Josephson array at offset charge 1/2 on the kagome bilayer: moment bootstrap

On the infinite kagome bilayer (one layer directly above the other), each site has a phase θ and an integer charge n = −i∂/∂θ. A site has 4 in-plane bonds and 1 interlayer bond. With ν = n − 1/2 and θ_ij = θ_i − θ_j,
H = ½ Σ ν_i² − 0.05 Σ_in-plane cos θ_ij − 0.05 Σ_interlayer cos θ_ij.
Bound the ground-state energy per site, e.

Bounds and proved ranges are rounded outwards (lower ends down, upper ends up). Gaps come from the rounded bounds.

A first lower bound is an uncertainty relation. Let C + iS = 0.05 Σ_in-plane exp i(θ − θ_j) + 0.05 exp i(θ − θ_interlayer) around a site, so that C² + S² ≤ 1/16. For A = ν − i(0.9)S, A†A ≥ 0 reads ν² ≥ 0.9C − 0.81S². A site's energy is at least ½ν² − ½C ≥ 0.405C² − 0.05C − 0.0253125, so e ≥ −0.027. Using instead ν² ≥ 1/4 and C ≤ 1/4 gives 0.

Trial states give the upper bounds 0.0897 from a mean-field product with ⟨n⟩ = 0.50 and |⟨exp iθ⟩| = 0.56; 0.0886 from a product of clusters of 3 sites.

The bootstrap works with the moments of a large periodic lattice's ground state, which stays a ground state when averaged over the space group, complex conjugation, the global phase and (θ, ν) → (−θ, −ν). Let 1 be a neighbour of site 0 across an in-plane bond and 2 be a neighbour across an interlayer bond, with a prime for another such neighbour, and average over the choices. Products are Weyl-ordered. Then
e = ½⟨ν²⟩ − 0.1⟨cos(θ₀ − θ₁)⟩ − 0.025⟨cos(θ₀ − θ₂)⟩.
Minimizing this under constraints that the ground state obeys gives a lower bound. For any operators O, the matrix ⟨O†O′⟩ is positive (positivity), and ⟨[H, O]⟩ = 0 (stationarity). As no O can lower the energy, the matrix G(O, O′) = ½⟨O†[H, O′] + O′†[H, O]⟩ is positive too (stability). For example,
⟨[H, ν₀ exp i(θ₀ − θ₁)]⟩ = −0.025 − 0.075⟨cos(θ₁ − θ₁′)⟩ − 0.025⟨cos(θ₁ − θ₂)⟩ − ⟨ν₀ν₁ cos(θ₀ − θ₁)⟩ + ⟨ν₀² cos(θ₀ − θ₁)⟩ + 0.025⟨cos(2θ₀ − 2θ₁)⟩ + 0.075⟨cos(2θ₀ − θ₁ − θ₁′)⟩ + 0.025⟨cos(2θ₀ − θ₁ − θ₂)⟩ = 0
⟨[H, ν₀ exp i(θ₀ − θ₂)]⟩ = −0.025 − 0.1⟨cos(θ₁ − θ₂)⟩ − ⟨ν₀ν₂ cos(θ₀ − θ₂)⟩ + ⟨ν₀² cos(θ₀ − θ₂)⟩ + 0.025⟨cos(2θ₀ − 2θ₂)⟩ + 0.1⟨cos(2θ₀ − θ₁ − θ₂)⟩ = 0
G(ν, ν) = 0.1⟨cos(θ₀ − θ₁)⟩ + 0.025⟨cos(θ₀ − θ₂)⟩
G(exp(iθ), exp(iθ)) = 1/2
G(ν exp(iθ), ν exp(iθ)) = 1/8 + (3/2)⟨ν²⟩ + 0.1⟨cos(θ₀ − θ₁)⟩ + 0.025⟨cos(θ₀ − θ₂)⟩
G(exp(iθ), ν exp(iθ)) = 1/4 + ⟨ν²⟩

The first rung is positivity for the operators 1, ν₀, and ν_j and exp ±iθ_0j for the 5 neighbours j of site 0. Later rungs add stationarity and stability, which grow with the moments in use, and these groups of operators (not counting any that the first rung has):
phases (18 operators): exp iθ within two steps
far (48 operators): ν and exp iθ_ij on bonds with an end within one step
two-step (44 operators): exp iθ_ik for two-step paths ijk that contain site 0
doubles (70 operators): exp 2iθ_ij on bonds at site 0, and exp ±i(θ_ji + θ_jk) for paths ijk that contain site 0
kicks (32 operators): exp iθ_i times 1, ν_i, ν_j or exp iθ_ij on the same bonds
currents (20 operators): ν_i exp ±iθ_ij there
integers: ⟨O†N(N − 1)O′⟩ is positive for phase factors O, as N = n₀ or n₀ + n_j is a whole number
Each dual certificate is checked in interval arithmetic. Its residual is controlled by a priori bounds from ⟨ν²⟩ ≤ 0.51, which holds because e is at most the energy of n = 0.

Each row keeps the earlier constraints. Where there was a choice, the first column shows the gap that each candidate would leave, and the best was taken. Gaps to 0.0886 are relative to the best trial state's gain over the state n = 0, which is 1/8 − 0.0886 = 0.0364.
gap if added | added | moments | largest matrix | e ≥ | gap | seconds (other candidates excluded)
– | first rung | 17 | 17 | −0.0148 | 284% | 0.01
phases 284%, far 280%, two-step 268%, doubles 265%, kicks 256%, currents 256%, integers 106%, stationarity 284%, stability 284% | integers | 105 | 17 | 0.0501 | 106% | 0.04
phases 106%, far 99%, two-step 93%, doubles 81%, kicks 41%, currents 47%, stationarity 106%, stability 106% | kicks | 126 | 32 | 0.0735 | 41% | 0.07
phases 32%, far 41%, two-step 41%, doubles 41%, currents 35%, stationarity 40%, stability 41% | phases | 157 | 44 | 0.0768 | 32% | 0.1
far 32%, two-step 32%, doubles 32%, currents 25%, stationarity 32%, stability 32% | currents | 161 | 44 | 0.0795 | 25% | 0.07
far 25%, two-step 25%, doubles 25%, stationarity 25%, stability 25% | two-step | 545 | 81 | 0.0796 | 25% | 0.4
far 24%, doubles 24%, stationarity 25%, stability 24% | doubles | 957 | 151 | 0.0799 | 24% | 2
far 23%, stationarity 24%, stability 24% | far | 1219 | 195 | 0.0801 | 23% | 3
stationarity 23%, stability 23% | stationarity | 1219 | 195 | 0.0803 | 23% | 4
– | stability | 1840 | 195 | 0.0803 | 23% | 16
The last rung has 112 stationarity equations. Its gap is 253% without integers, 26% without currents, 24% without two-step, 24% without far, 24% without doubles and still 23% without any one of stationarity, stability, kicks or phases.

Some optimal moments of the first and last rungs follow. They are uncertified, and quantities at an optimum use their unrounded values. Extremizing a moment on the last rung, with the energy held below the best trial state's, proves a range for it. A dash marks a first-rung moment that isn't in e, or a range that wasn't calculated.
moment | first rung | last rung | proved range
⟨ν²⟩ | 0.029 | 0.258 | 0.251 to 0.282
⟨cos(θ₀ − θ₁)⟩ | 0.23 | 0.39 | 0.26 to 0.43
⟨cos(θ₀ − θ₂)⟩ | 0.26 | 0.39 | 0.009 to 0.49
⟨ν₀ν₁⟩ | – | −0.033 | –
⟨cos(2θ₀ − 2θ₁)⟩ | – | −0.004 | –
At the last optimum, G(exp(iθ), ν exp(iθ))² ≤ G(exp(iθ), exp(iθ)) G(ν exp(iθ), ν exp(iθ)) reads 0.508² ≤ 0.500 × 0.560. In all, 0.0803 ≤ e ≤ 0.0886.

With integers, kicks, phases, currents and two-step added, at other Josephson couplings:
factor | e ≥ | trial state's e | ⟨ν²⟩
1/4 | 0.1144 | 0.1167 | 0.2499 to 0.2581
1/2 | 0.1033 | 0.1079 | 0.249 to 0.270
2 | 0.025 | 0.044 | 0.24 to 0.38
4 | −0.104 | −0.069 | 0.25 to 0.54